Ground-state bootstrap of a soft mode with two components

On the whole of ℝ², with ħ = 1, H = ½(p_x² + p_y²) + V and
  V = −0.5(x² + y²) + 0.1(x² + y²)² + 0.5x²y² − 0.5xy.
Bound the ground energy E₀ on both sides.

Bounds, including derived ones, are rounded outwards (lower ones down, upper ones up). Widths, growth factors and percentages come from the printed numbers, and keep two significant digits.

Expanded, V = 0.1x⁴ + 0.7x²y² + 0.1y⁴ − 0.5x² − 0.5xy − 0.5y². The ground state is invariant under (x, y) → (−x, −y) and (x, y) → (y, x). The partial derivatives of V are
  V_x = 0.4x³ + 1.4xy² − x − 0.5y
  V_y = 1.4x²y + 0.4y³ − 0.5x − y
Stationarity, ⟨[H, O]⟩ = 0, gives
  O = xp_x: ⟨p_x²⟩ = 0.4⟨x⁴⟩ + 1.4⟨x²y²⟩ − ⟨x²⟩ − 0.5⟨xy⟩
So E₀ = ⟨ε⟩, with ε = 0.3x⁴ + 2.1x²y² + 0.3y⁴ − x² − xy − y².

Every state has ⟨O†O⟩ ≥ 0, and the ground state also has ⟨O†[H, O]⟩ ≥ 0, as O cannot lower its energy. For O = ∂_x + W, with a polynomial W, these are ⟨P⟩ ≥ 0 and ⟨N⟩ ≥ 0, where
  P = xV_x + W² − W_x, N = ½V_xx − 2WV_x + 0.5|∇W|², and likewise in the other variables.

From below:
  O = ∂_x + 0.4x − 0.1y: P₁ = 0.4x⁴ + 1.4x²y² − 0.84x² − 0.58xy + 0.01y² − 0.4
  O = ∂_y − 0.1x + 0.4y: P₂ = 1.4x²y² + 0.4y⁴ + 0.01x² − 0.58xy − 0.84y² − 0.4
  ε − 0.5P₁ − 0.5P₂ = 0.1x⁴ + 0.7x²y² + 0.1y⁴ − 0.585x² − 0.42xy − 0.585y² + 0.4
This equals −0.57 + vᵀGv, where the positive pivots of G's Gaussian elimination show that it is a sum of squares:
  v = (y², xy, x², 1), G = [0.1, 0, 0.099, −0.2925; 0, 0.502, 0, −0.21; 0.099, 0, 0.1, −0.2925; −0.2925, −0.21, −0.2925, 0.97], pivots ≈ 0.10, 0.50, 0.0020, 0.022
Hence E₀ ≥ −0.57.

From above:
  O = ∂_x + 1.5x − 0.1y: N₃ = −1.2x⁴ + 0.08x³y − 4.2x²y² + 0.28xy³ + 3.6x² + 1.3xy + 0.6y² + 0.63
  O = ∂_y − 0.1x + 1.5y: N₄ = 0.28x³y − 4.2x²y² + 0.08xy³ − 1.2y⁴ + 0.6x² + 1.3xy + 3.6y² + 0.63
  −ε − 0.27N₃ − 0.27N₄ = 0.024x⁴ − 0.0972x³y + 0.168x²y² − 0.0972xy³ + 0.024y⁴ − 0.134x² + 0.298xy − 0.134y² − 0.3402
This equals −0.55 + vᵀGv:
  v = (y², xy, x², 1), G = [0.024, −0.0486, 0.023, −0.067; −0.0486, 0.122, −0.0486, 0.149; 0.023, −0.0486, 0.024, −0.067; −0.067, 0.149, −0.067, 0.2098], pivots ≈ 0.024, 0.024, 0.0018, 0.014
Hence E₀ ≤ 0.55.

Give weight 1 to x and y and weight 2 to each momentum. Both conditions, for all O up to a total weight, and stationarity, for products of two such O, form a semidefinite program in the moments. Its least and greatest ⟨H⟩ bound E₀, and its duals are checked exactly. The width between the bounds is relative to the zero-point energy, E₀ − min V ≈ 0.909.

constraints | free moments | lower | upper | width | seconds
⟨V⟩ with position moments only | 5 | −0.7501 | none | — | 0.02
weight 2, without ⟨O†[H, O]⟩ ≥ 0 | 5 | −0.543 | none | — | 0.03
weight 2 (8 operators) | 5 | −0.543 | 0.517 | 1.2 | 0.05
weight 3 (16 operators) | 10 | 0.130 | 0.338 | 0.23 | 0.06
weight 4 (30 operators) | 16 | 0.15889 | 0.217 | 0.064 | 0.1
weight 5 (50 operators) | 25 | 0.1592249 | 0.1608 | 0.0017 | 0.3
weight 6 (80 operators) | 35 | 0.15922983 | 0.159249 | 2.1×10⁻⁵ | 1
weight 7 (120 operators) | 49 | 0.159229944 | 0.15923010 | 1.7×10⁻⁷ | 3

Trial states give E₀ ≤ 0.268 (Hartree product) and E₀ ≤ 0.159229947 (44 oscillator states a variable). The bootstrap's upper bound passes the first at weight 4.

With constraints left out at weight 5, each bound's distance from the opposite end of the best interval, [0.159229944, 0.159229947], grows by the factor in brackets:

restriction | lower | upper
momenta appear in no product | 0.122 (×7400) | 0.424 (×170)
no product of two momenta | 0.15873 (×99) | 0.223 (×41)
no O above weight 2 mixes variables | 0.110 (×9800) | 0.387 (×150)
⟨O†O⟩ only without momenta | 0.1525 (×1300) | 0.178 (×12)
⟨O†O⟩ only to weight 4 | 0.159185 (×8.9) | 0.172 (×8.1)

The same constraints bound other means. The further columns are uncertified.

mean of | certified at weight 5 | a loose optimum at weight 2, without ⟨O†[H, O]⟩ ≥ 0 | Hartree product state
x² | [0.79852, 0.79904] | 1.444 | 0.65
xy | [0.20631, 0.20679] | 0.42 | 0 within 10⁻⁴
x⁴ | [1.6785, 1.6810] | 3.993 | 1.13
p_x² | [0.4067, 0.4080] | 0.19 | 0.40

The loose optimum has ⟨x⁴⟩/⟨x²⟩² = 1.91, while the true ratio is in [2.628, 2.637]. The variance of x is at least 0.798, so the dipole sum rule makes its polarizability at least 4 × 0.798² ≥ 2.547. A Gaussian with variances 0.63 and 0.63 gives E₀ ≤ 0.283, above the best upper bound by 14% of the zero-point energy.